Closed-walk bounds for the Γ-matrix Kitaev model on a bond-depleted triangular lattice, K = (3, 2, 3, 3)

Spins 3/2, each with five anticommuting Hermitian matrices Γ that square to 1, sit on an infinite triangular lattice with 1/3 of its bonds removed. Its 2D cell has four sites (A1, A2, B1, B2), and A2(−1,0) is A2 shifted by (−1,0) cells. Each cell's eight bonds form four symmetry classes:
class 1, K₁ = 3: A1–B1, A1–B2, A2–B1, A2–B2 (making squares)
class 2, K₂ = 2: A1–A2(−1,0), A1–A2(0,−1) (making chains)
class 3, K₃ = 3: B1–B2 (making dimers)
class 4, K₄ = 3: B1–B2(−1,1) (making dimers)
A site uses a different Γ for each of its bonds in H = Σ K ΓᵢΓⱼ. Bound the ground-state energy per site, e, without assuming a flux sector.

Bounds are rounded outwards (lower ones down, upper ones up), and any percentage after “over” down. Gaps come from the printed bounds.

Kitaev's mapping turns H into free Majorana fermions with conserved bond signs uᵢⱼ = −uⱼᵢ = ±1. For the best signs, e = −⟨|ε|⟩/2, averaged over the eigenvalues ε of Mᵢⱼ = iKuᵢⱼ. Row sums show |ε| ≤ 12. The moments μₙ = ⟨εⁿ⟩ count closed walks, and odd loops cancel against their reverses. Let w₁, w₂, w₃, w₄, w₅, w₆, w₇ be the mean product of iu around these loops, from −1 (π flux) to 1:
w₁: A1–B1–A2–B2, one square a cell
w₂: A1–B1–B2–B1(1,−1)–A1(1,−1)–A2(0,−1), four hexagons a cell
w₃: A1–B1–A2–B2–B1(1,−1)–B2(1,−1)–A1(1,−1)–A2(0,−1), four octagons a cell
w₄: A1–B2–B1(1,−1)–A1(1,−1)–A2(0,−1)–B1(0,−1)–B2(−1,0)–A2(−1,0), two octagons a cell
w₅: A1–B1–A2–A1(1,0)–A2(1,−1)–B1(1,−1)–A1(1,−1)–A2(0,−1), two octagons a cell
w₆: A1–B1–A2–A1(1,0)–A2(1,−1)–B2(1,−1)–A1(1,−1)–A2(0,−1), one octagon a cell
w₇: A1–B2–A2–A1(1,0)–A2(1,−1)–B1(1,−1)–A1(1,−1)–A2(0,−1), one octagon a cell
With ΣK² = 26 at A1 and 36 at B1,
  μ₂ = 31
  μ₄ = 1713 + 162w₁
  μ₆ = 110071 + 19197w₁ + 3888w₂
  μ₈ = 7590947 + 1855872w₁ + 689472w₂ + 46656w₃ + 23328w₄ + 10368w₅ + 5184w₆ + 5184w₇

Cauchy–Schwarz gives e ≥ −√μ₂/2 ≥ −2.7839. An even polynomial that touches t = |ε| from above at 4 and 8 uses more:
  180224 + 19200t² − 192t⁴ + t⁶ − 110592t = (t − 4)²(t − 8)²(176 + 24t + t²) ≥ 0.
Averaging gives 110592⟨|ε|⟩ ≤ 556599 − 11907w₁ + 3888w₂, which is at most 572394, at w₁ = −1 and w₂ = 1. So e ≥ −95399/36864 > −2.5879.

For a trial sector, take u = 1 along each bond as listed, but −1 on A1–B2, A1–A2(−1,0) and B1–B2, repeated in every cell. Then w₁ = −1, w₂ = 1, w₃ = −1, w₄ = −1, w₅ = 1, w₆ = −1 and w₇ = −1, and this sector has μ₄ = 1551 and μ₆ = 94762. Hölder's inequality gives e ≤ −√(μ₂³/μ₄)/2 ≤ −2.1913, and polynomials under |ε| of degree 8, 12 and 60 give −2.4403, −2.5043 and −2.5467. An uncertified band sum is −2.5471.

Any even polynomial above |ε| on [0, 12] bounds e from below once every loop is given its worst flux. A linear program picks one of each degree, and Sturm's theorem checks it. The last two columns describe the uncertified optimum, and like the gap they use the loop relations.
degree | loop types | e ≥ | with loop relations | relative gap to −2.5467 | touches at t | w₁, w₂, w₃, w₄
2 | 0 | −2.7839 | −2.7839 | 9.3% | 5.6 | –
4 | 1 | −2.6916 | −2.6916 | 5.7% | 5.1, 12.0 | −1
6 | 2 | −2.5866 | −2.5866 | 1.6% | 3.7, 8.1 | −1, 1
8 | 7 | −2.5788 | −2.5781 | 1.2% | 3.6, 7.9, 12.0 | −1, 1, −1, −1
10 | 23 | −2.5705 | −2.5618 | 0.59% | 3.0, 6.3, 8.7 | −1, 1, −1, −1
12 | 90 | −2.5705 | −2.5596 | 0.51% | 2.9, 6.0, 8.6, 12.0 | −1, 1, −1, −1
Loops of types 1 and 5 merge into one of type 6, whose sign is their product. That relation requires −w₁ − w₅ − w₆ ≤ 1. Without the relations, the optimum at degree 8 has w₁ = −1, w₅ = −1 and w₆ = −1, which makes the left side 3.

The best lower bound is the table's entry for degree 12 with loop relations, from a separate polynomial that isn't printed. So −2.5596 ≤ e ≤ −2.5467. At degree 12 with the loop relations, w₁ ≥ −0.83 would force e ≥ −2.5463, so over 91% of those squares have π flux; and w₂ ≤ 0.39 would force e ≥ −2.5465, so over 69% of those hexagons have zero flux; and w₃ ≥ −0.39 would force e ≥ −2.5465, so over 69% of those octagons have π flux. Only w₁, w₂ and w₃ were tested in this way.